Quantum bond vibrations in phenalenyl, C₁₃H₉

In a Su–Schrieffer–Heeger model without Coulomb terms, 13 π electrons in all, each of spin ½, move on 13 carbon atoms, bonded along 1–2–3–4–5–6–7–8–9–10–11–12–1, 3–13–7, 11–13. The one-electron matrix h has −t on each of the 15 bonds, and each t is the coordinate of its own untruncated oscillator, with the potential (t − 1)²/κ and the quantum ω. In units of an unstrained bond's hopping, κ = 1 and ω = 0.05. Enclose the ground energy E, counted from the free oscillators' zero-point energy.

Bounds are rounded outwards (lower ones down, upper ones up), and both terms of a bond's energy are rounded so as to lower it. The tables' gaps come from the printed numbers.

At t = 1, det(x + h) = x(x − 1)³(x + 1)³(x² − 3)²(x² − 6). The occupied Hückel levels are −2.449, −1.732, −1.732, −1.000, −1.000, −1.000, 0, the last singly, which before rounding give −17.827. A Lewis structure that doubles 1–12, 3–13, 4–5, 6–7, 8–9, 10–11, at t = 2, gives E ≤ −6·3 = −18.

At any geometry the electrons' energy is at least −tr|X|, with X = h − μ, and tr|X| ≤ tr(A + XA⁻¹X)/2 for every matrix A > 0. That is quadratic in the t's, so H lies above a set of softened harmonic oscillators. For μ = 0 and a diagonal A, each atom adds −A/2. A bond gains −ct², with c the mean of 1/A on its two atoms, and its ground energy is −c/(1 − κc) + (ω/2)(√(1 − κc) − 1).
A = 2.5, as in McClelland's bound, gives E ≥ −13·1.25 − 15(0.6667 + 0.0057) = −26.336. Better, take A = 2.4 on the nine atoms with two bonds and 2.8 on the four atoms with three bonds:
six bonds of type 2–2: c = 5/12, 1 − κc = 7/12, energy −0.7143 − 0.006
six bonds of type 2–3: c = 65/168, 1 − κc = 103/168, energy −0.6311 − 0.0055
three bonds of type 3–3: c = 5/14, 1 − κc = 9/14, energy −0.5556 − 0.005
So E ≥ −(9·2.4 + 4·2.8)/2 − 6·0.7203 − 6·0.6366 − 3·0.5606 = −26.2232.

From above, relaxing the bonds to t = 1 + κp, with p the bond order, moves the levels to −3.84, −2.80, −2.80, −1.63, −1.60, −1.60, 0, at an elastic cost of 5.358. From the unrounded levels, that determinant gives E ≤ −23.184, and mixing in states with one phonon and one electron–hole pair gives E ≤ −23.218 (30 ms). The tables give upper minus lower bound relative to the upper bound's gain over Hückel, here 5.391. The choice A = |X|, with μ at the Fermi level, makes the inequality exact at one geometry, but here μ lies on the half-filled level, so |X| is singular. The first two rows are worked above, and the last bound is a separate certificate with a full matrix A.
A | E ≥ | gap
a number | −26.336 | 58%
by number of bonds | −26.2232 | 56%
optimized (20 ms) | −23.519 | 5.6%

The optimized A leaves frequencies of 0.15, 0.21, 0.21, 0.31, 0.31, 0.35, 0.69, 0.69, 0.71, 0.74, 0.74, 0.76, 0.78, 0.78, 0.80 times ω. Against the determinant it loses 0.335, 49% of that in the potential's minimum and 51% in zero-point energy, while the phonon admixture gains 0.034. Uncertified:
bonds | relaxed t | mean t in the lower bound
1–2, 1–12, 4–5, 5–6, 8–9, 9–10 | 1.67 | 1.67
2–3, 3–4, 6–7, 7–8, 10–11, 11–12 | 1.55 | 1.54
3–13, 7–13, 11–13 | 1.53 | 1.53

one change | range of relaxed t | E ≥, optimized A | E ≤ | gap
ω = 0.03 | as above | −23.449 | −23.205 | 4.5%
ω = 0.3 | as above | −24.229 | −23.363 | 16%
ω = 0.5 | as above | −24.718 | −23.460 | 22%
ω = 1 | as above | −25.828 | −23.655 | 37%
κ = 0.1 | 1.05 to 1.07 | −18.429 | −18.367 | 11%
κ = 0.2 | 1.11 to 1.13 | −19.002 | −18.908 | 8.7%
κ = 0.3 | 1.16 to 1.20 | −19.570 | −19.447 | 7.6%
κ = 1.2 | 1.64 to 1.81 | −24.651 | −24.293 | 5.5%
κ = 1.5 | 1.79 to 2.01 | −26.362 | −25.906 | 5.6%